Delsarte–Yudin and Cohn–Woo three-point bounds for 7 particles on the sphere S³ with the Coulomb repulsion 1/r

N = 7 classical particles lie on the unit sphere in ℝ⁴, and r is the chord between two. The energy E sums 1/r over all 21 pairs, and E₀ is its minimum.

Bounds are rounded outwards (lower ones down, upper ones up). The percentages that pairs and triples leave or close come from the printed bounds.

With t = x·y = 1 − r²/2, a pair has f(t) = 1/(2 − 2t)^(1/2). The zonal polynomials of S³ are P₁ = t, P₂ = (4t² − 1)/3, P₃ = 2t³ − t, P₄ = (16t⁴ − 12t² + 1)/5, … By the addition theorem, each structure factor S_k = 1 + (2/7) Σ_pairs P_k(t) is a sum of squares. For h = Σ c_k P_k,
E = 24.5 c₀ − 3.5 h(1) + Σ_pairs (f − h) + 3.5 Σ_(k≥1) c_k S_k,
so E₀ ≥ 24.5 c₀ − 3.5 h(1) if h ≤ f and c₁, c₂, … ≥ 0.

Where should h touch f? The uniform moments are ⟨t^j⟩ = 0, 1/4, 0, … If S₁ to S_m vanished, a particle's 6 partners would have Σ t^j = 7⟨t^j⟩ − 1 = −1, 3/4, −1, … up to j = m. Rule m, the Gauss or Radau quadrature for these sums, puts w partners at each root t of a polynomial. As f's derivatives are nonnegative, its Hermite interpolant there is an h ≤ f. Each has c_k ≥ 0, and proves E₀ ≥ 3.5 Σ w f. The last column is the rule's own 1 + Σ w P_(m+1)(t), which no real configuration can make negative. All entries are calculated from the unrounded t and w.
m | polynomial | t (w) | f(t) | lower bound | S_(m+1)
1 | 6t + 1 | −1/6 (6) | 0.6547 | 13.747 | −0.78
2 | (t + 1)(20t + 1) | −1 (0.74), −1/20 (5.26) | 0.5000, 0.6901 | 14.0012 | 0.53
At m = 3, 8t² + 12t + 1 has a root outside (−1, 1). Rule 2 has S₄ = 2.8, S₅ = 0.0035, S₆ = 1.0, S₇ = 0.52, S₈ = 2.3, and nothing negative up to k = 14, so by duality those degrees add nothing.

For an explicit h of degree 2, round the nodes to −1, 0, 0 (doubled where h is tangent). Calculated unrounded and shown to 5 decimals, f's divided differences are
order 0: 0.5, 0.70711, 0.70711
order 1: 0.20711, 0.35355
order 2: 0.14645
h = 0.5 + 0.20711(t + 1) + 0.14645(t + 1)t
= 0.70711 + 0.35355t + 0.14645t²
= 0.74372 + 0.35355 P₁ + 0.10983 P₂.
Here f − h = (t + 1)t² f⁽³⁾(ξ)/6 ≥ 0, h(1) = 1.2071 and E₀ ≥ 13.996.

Could real particles follow rule 2? Call its shells A, B. The polynomials ℓ_a = Σ ℓ_ak P_k that are 1 on shell a and 0 on the others are −0.0526 − 1.0526 P₁, 1.0526 + 1.0526 P₁. Sums of their products would be uniform averages, so a pair in shell c, at t, would carry 7 Σ ℓ_ak ℓ_bk P_k(t)/n_k − ℓ_a(1)δ_bc − ℓ_b(1)δ_ac triangles with the other sides a and b, where n_k = 1, 4 counts harmonics. The table uses the unrounded t and ℓ.
ab on c | Gram determinant | count
AA on A | −4 | 0.291
AB on A | −1.103 | −0.554
BB on A | −0.01 | 5.817
AA on B | −1.103 | −0.078
AB on B | −0.01 | 0.814
BB on B | 0.992 | 3.449
The count is negative for AB on A and AA on B. The count is positive, although a negative determinant forbids the triangle, for AA on A, BB on A and AB on B.

For three distinct particles x, y, z let u = x·y, v = x·z, p = y·z − uv and q = (1 − u²)(1 − v²). The zonal polynomials of the azimuths about x become Q₀ = 1, Q₁ = p, Q₂ = (3p² − q)/2, Q₃ = (5p³ − 3pq)/2, Q₄ = (35p⁴ − 30p²q + 3q²)/8, Q₅ = (63p⁵ − 70p³q + 15pq²)/8, … Averaged over triples, M_k[i, j] = 5⟨u^i v^j Q_k⟩ + ⟨u^(i+j) (1 − u²)^k⟩ is positive semidefinite, by the same addition theorem, and the Gram determinant requires q ≥ p². A semidefinite program adds this up to total degree D, and interval arithmetic verifies its bound.
D | moments | nearest shells t (w) with w > 0.06, uncertified | lower bound | seconds
4 | 10 | −1 (0.7), −0.33 (0.6), −0.02 (4.7) | 14.0229 | 0.07
6 | 22 | −0.91 (0.9), −0.17 (1.1), −0.0001 (4) | 14.0333 | 0.2
8 | 40 | −1 (0.5), −0.5 (0.9), 0 (4.5) | 14.04099 | 0.6
10 | 66 | −1 (0.5), −0.5 (0.9), 0 (4.5) | no gain | 0.7
12 | 101 | −1 (0.5), −0.5 (0.9), 0 (4.5) | no gain | 1.2

The best of 1000 numerical descents has, numerically, 2 kinds of site (4 + 3). Its pairs lie at t = −1 (×2), −1/2 (×3), 0 (×16), where f = 0.5000, 0.5774, 0.7071. Its verified energy gives 14.04099 ≤ E₀ ≤ 14.04576. Random positions average 17.825, so the correlation energy (the amount that the upper bound saves) is 3.779. Pairs alone leave 1.2% of the correlation energy. Triples close 48.7% of that at D = 4, 72.0% at D = 6, 89.3% at D = 8, 89.3% at D = 10 and 89.3% at D = 12, leaving 0.13%.

At D = 6 the gain over pairs (uncertified) falls to 24% without M₁ and 32% without M₂. It stays above 95% without any one of q ≥ p², M₀ and M₃. At D = 12, S₁ to S₄ are 0, 0.030, 0.68, 2.3 in the relaxed optimum (where 0 means under 10⁻⁴) and 0, 0.048, 0.64, 2.3 in the trial. On the trial, the certificate's slack comes from M₂ (over 99%) and smaller terms (under 1%). No pair's slack can exceed the gap, so interval bounds on it show that a ground state has every r ≥ 1.19.